Concavity in a coupling for hard-core bosons on a graph of five sites and six bonds

The bonds ⟨ij⟩ are 1–2, 1–3, 2–3, 2–4, 3–4, 4–5. N bosons, at most one to a site, have H = Σ [V nᵢnⱼ − t(bᵢ†bⱼ + bⱼ†bᵢ)]. Bound the lowest eigenvalue E(V) over the whole range given, and at its midpoint the ground-state mean O of dH/dV, which is Σ nᵢnⱼ.
  (a) N = 2; t = 3; −1 ≤ V ≤ 3
  (b) N = 2; t = 3; 2 ≤ V ≤ 6
  (c) N = 2; t = 2; −2 ≤ V ≤ 0

Bounds are rounded outwards (lower ones down, upper ones up). Percentages come from the rounded numbers as printed.

(a) No off-diagonal element is positive, so by Perron–Frobenius some ground state is nonnegative and has every symmetry. Up to the site permutation (2 3), the amplitudes (with their weights) are ψ₁ on 11000 (2), ψ₂ on 10010 (1), ψ₃ on 10001 (1), ψ₄ on 01100 (1), ψ₅ on 01010 (2), ψ₆ on 01001 (2), ψ₇ on 00011 (1). The weight w counts the configurations that share an amplitude. H is symmetric for the squared norm Σ wψ², and ⟨H⟩ = Σ wψ(Hψ)/Σ wψ². On the amplitudes, H acts as
  (Hψ)₁ = (−3 + V)ψ₁ − 3ψ₂ − 3ψ₄
  (Hψ)₂ = −6ψ₁ − 3ψ₃ − 6ψ₅
  (Hψ)₃ = −3ψ₂ − 6ψ₆
  (Hψ)₄ = −6ψ₁ + Vψ₄ − 6ψ₅
  (Hψ)₅ = −3ψ₂ − 3ψ₄ + (−3 + V)ψ₅ − 3ψ₆
  (Hψ)₆ = −3ψ₃ − 3ψ₅ − 3ψ₆ − 3ψ₇
  (Hψ)₇ = −6ψ₆ + Vψ₇

For any positive ψ, the lowest level is a weighted average of the entry-by-entry ratios Hψ/ψ, as the overlap of ψ with that nonnegative ground state shows. So the least ratio is a lower bound (Barta). Barta's bound at the two ends:
  at V = −1, ψ = (18, 25, 15, 23, 24, 16, 9) gives Hψ = (−216, −297, −171, −275, −288, −192, −105) and E ≥ −12
  at V = 3, ψ = (17, 35, 29, 20, 26, 30, 14) gives Hψ = (−165, −345, −285, −198, −255, −297, −138) and E ≥ −99/10 = −9.9
A minimum of linear functions is concave, so in between E lies above the chord through these bounds: E ≥ −11.475 + 0.525V.

The trial state (9, 15, 10, 11, 13, 11, 6) gives
  E ≤ [−1890 − 2430 − 1110 − 1452 − 3900 − 2640 − 396 + (162 + 121 + 338 + 36)V]/(162 + 225 + 100 + 121 + 338 + 242 + 36) = (−13818 + 657V)/1224,
so −10.950 ≤ E(1) ≤ −10.75. The midpoint's ground state is a trial state at both ends, so E(midpoint ± s) ≤ E(midpoint) ± sO. Thus (−9.9 + 10.75)/2 ≤ O ≤ (−10.75 + 12)/2, or 0.425 ≤ O ≤ 0.625. Numerically (uncertified) E(1) ≈ −10.757 and O ≈ 0.523, so the range is 38% of |O|.

(b) Now
  (Hψ)₁ = (−3 + V)ψ₁ − 3ψ₂ − 3ψ₄
  (Hψ)₂ = −6ψ₁ − 3ψ₃ − 6ψ₅
  (Hψ)₃ = −3ψ₂ − 6ψ₆
  (Hψ)₄ = −6ψ₁ + Vψ₄ − 6ψ₅
  (Hψ)₅ = −3ψ₂ − 3ψ₄ + (−3 + V)ψ₅ − 3ψ₆
  (Hψ)₆ = −3ψ₃ − 3ψ₅ − 3ψ₆ − 3ψ₇
  (Hψ)₇ = −6ψ₆ + Vψ₇

Barta's bound at the two ends:
  at V = 2, ψ = (32, 60, 46, 39, 48, 49, 24) gives Hψ = (−329, −618, −474, −402, −492, −501, −246) and E ≥ −134/13 ≥ −10.31
  at V = 6, ψ = (2, 5, 5, 2, 3, 5, 2) gives Hψ = (−15, −45, −45, −18, −27, −45, −18) and E ≥ −9
The chord gives E ≥ −10.965 + 0.3275V.

The trial state (6, 14, 13, 7, 10, 13, 6) gives
  E ≤ [−972 − 1890 − 1560 − 672 − 2640 − 3276 − 468 + (72 + 49 + 200 + 36)V]/(72 + 196 + 169 + 49 + 200 + 338 + 36) = (−11478 + 357V)/1060,
so −9.655 ≤ E(4) ≤ −9.48. The ends then give (−9 + 9.48)/2 ≤ O ≤ (−9.48 + 10.31)/2, or 0.240 ≤ O ≤ 0.415. Numerically E(4) ≈ −9.484 and O ≈ 0.331, so the range is 53% of |O|.

(c) Now
  (Hψ)₁ = (−2 + V)ψ₁ − 2ψ₂ − 2ψ₄
  (Hψ)₂ = −4ψ₁ − 2ψ₃ − 4ψ₅
  (Hψ)₃ = −2ψ₂ − 4ψ₆
  (Hψ)₄ = −4ψ₁ + Vψ₄ − 4ψ₅
  (Hψ)₅ = −2ψ₂ − 2ψ₄ + (−2 + V)ψ₅ − 2ψ₆
  (Hψ)₆ = −2ψ₃ − 2ψ₅ − 2ψ₆ − 2ψ₇
  (Hψ)₇ = −4ψ₆ + Vψ₇

Barta's bound at the two ends:
  at V = −2, ψ = (42, 48, 23, 55, 53, 27, 16) gives Hψ = (−374, −426, −204, −490, −472, −238, −140) and E ≥ −98/11 ≥ −8.91
  at V = 0, ψ = (36, 54, 34, 45, 49, 37, 20) gives Hψ = (−270, −408, −256, −340, −370, −280, −148) and E ≥ −280/37 ≥ −7.57
The chord gives E ≥ −7.57 + 0.67V.

The trial state (10, 13, 7, 13, 13, 8, 4) gives
  E ≤ [−1440 − 1378 − 406 − 1196 − 2444 − 1024 − 128 + (200 + 169 + 338 + 16)V]/(200 + 169 + 49 + 169 + 338 + 128 + 16) = (−8016 + 723V)/1069,
so −8.240 ≤ E(−1) ≤ −8.17. The ends then give (−7.57 + 8.17) ≤ O ≤ (−8.17 + 8.91), or 0.600 ≤ O ≤ 0.740. Numerically E(−1) ≈ −8.177 and O ≈ 0.677, so the range is 21% of |O|.